12 repelling beads joined by 11 springs into a tree

Classical beads a to l move in a plane. Each of the springs ab, bc, cd, de, dl, ef, eg, eh, ei, ej, ek has the energy r²/2, and each of the 66 pairs of beads adds 1/r², r being their distance. Springs can cross. Enclose the lowest energy E₀.

Bounds are rounded outwards (lower ones down, upper ones up), the best c down, and energies in other dimensions up. Unless stated otherwise, gaps come from the printed bounds.

For any w > 0, 1/r² ≥ m(w) − wr²/2 with m = √(2w), and equality at w = 2/r⁴. Giving each pair a weight w leaves Σ m(w) plus a quadratic form in the positions, with the matrix Ω = L − L(w), where L is the springs' graph Laplacian and L(w) that of the weights. So Ω ⪰ 0 proves E₀ ≥ Σ m(w).

Equal weights. The degrees are 1, 2, 2, 3, 7, 1, 1, 1, 1, 1, 1, 1, and det(λ − L) = λ(λ − 1)⁵(λ⁶ − 17λ⁵ + 99λ⁴ − 249λ³ + 270λ² − 110λ + 12). Its lowest nonzero root, 0.1689, must cover the eigenvalue 12w of L(w), so w = 0.01407 (rounded down) and E₀ ≥ 11.07.

Paths. There are 11, 26, 15, 8, 6 pairs at graph distances D = 1, 2, 3, 4, 5. Try w = c/D⁴. By Cauchy–Schwarz a pair's r² is at most D times the sum of r² along a shortest path, so it loads each spring there by c/D³, shared equally among such paths. The loads, divided by c, are
de: 1 + 8/8 + 13/27 + 7/64 + 6/125 = 2.6389
cd: 1 + 3/8 + 9/27 + 8/64 + 6/125 = 1.8813
ef eg eh ei ej ek: 1 + 6/8 + 2/27 + 1/64 + 1/125 = 1.8477
bc: 1 + 2/8 + 3/27 + 8/64 + 6/125 = 1.5341
dl: 1 + 2/8 + 7/27 + 1/64 = 1.5249
ab: 1 + 1/8 + 1/27 + 2/64 + 6/125 = 1.2413
Loads up to 1 keep Ω ⪰ 0, so c ≈ 0.379. The unrounded c gives m ≈ 0.87058, 0.21764, 0.09673, 0.05441, 0.03482 and E₀ ≥ 17.33. Testing Ω directly allows c = 0.5331, for 20.55.

Free weights. E is convex in the Gram matrix of the beads, so its minimum in 11 dimensions is easy to find, and its unrounded distances give the best w, here rounded down.
pairs | D | r | w | m | r in 2D
ab | 1 | 1.252 | 0.815 | 1.2767 | 1.25
bc | 1 | 1.336 | 0.628 | 1.1207 | 1.34
cd | 1 | 1.460 | 0.439 | 0.9370 | 1.49
de | 1 | 1.767 | 0.205 | 0.6403 | 2.11
dl | 1 | 1.340 | 0.62 | 1.1136 | 1.36
ef eg eh ei ej ek | 1 | 1.473 | 0.424 | 0.9209 | 1.35–1.64
ac | 2 | 2.587 | 0.0446 | 0.2987 | 2.59
bd | 2 | 2.794 | 0.0328 | 0.2561 | 2.82
ce | 2 | 3.052 | 0.023 | 0.2145 | 3.42
cl | 2 | 2.096 | 0.103 | 0.4539 | 1.97
df dg dh di dj dk | 2 | 2.557 | 0.0468 | 0.3059 | 1.61–3.59
el | 2 | 2.717 | 0.0367 | 0.2709 | 3.14
fg fh fi fj fk gh gi gj gk hi hj hk ij ik jk | 2 | 2.217 | 0.0828 | 0.4069 | 1.36–3.18
ad | 3 | 4.045 | 0.00747 | 0.1222 | 4.07
be | 3 | 4.348 | 0.00559 | 0.1057 | 4.72
bl | 3 | 3.198 | 0.0191 | 0.1954 | 3.04
cf cg ch ci cj ck | 3 | 3.680 | 0.0109 | 0.1476 | 2.43–4.97
fl gl hl il jl kl | 3 | 3.359 | 0.0157 | 0.1772 | 2.10–4.70
ae | 4 | 5.583 | 0.00205 | 0.0640 | 5.95
al | 4 | 4.345 | 0.00561 | 0.1059 | 4.18
bf bg bh bi bj bk | 4 | 4.890 | 0.00349 | 0.0835 | 3.61–6.28
af ag ah ai aj ak | 5 | 6.076 | 0.00146 | 0.0540 | 4.79–7.52
Ω has the diagonal 0.117, 0.479, 0.697, 1.415, 4.184, 0.084, 0.084, 0.084, 0.084, 0.084, 0.084, 0.121, and exact elimination finds only the positive pivots 0.117, 0.185, 0.189, 0.128, 0.339, 0.0007, 0.0007, 0.0007, 0.0006, 0.0005, 0.0003. So E₀ ≥ 23.41. Weights of 14 digits (0.01 s) give 23.42, and with the best of 150 descents in 2D,
23.42 ≤ E₀ ≤ 25.79.

Relative to the upper bound, the gap is 57% with equal weights, 33% with paths, 20% with the best c and 9.2% with free weights. The relaxed optimum spans 7 dimensions (numerically), with Σx² = 48.6, 4.23, 2.46, 2.46, 2.46, 2.46, 2.46 along its principal axes. The trial has Σx² = 61.9, 12.0. Of the gap, from unrounded values, 0.8% is the quadratic form Ω, and the tangents lose 99.2%, led by the rows of fg (59.0%), df (18.9%) and fl (7.6%). The best energies found in 1D (42.26) and in 3D (24.08) obey the same bound.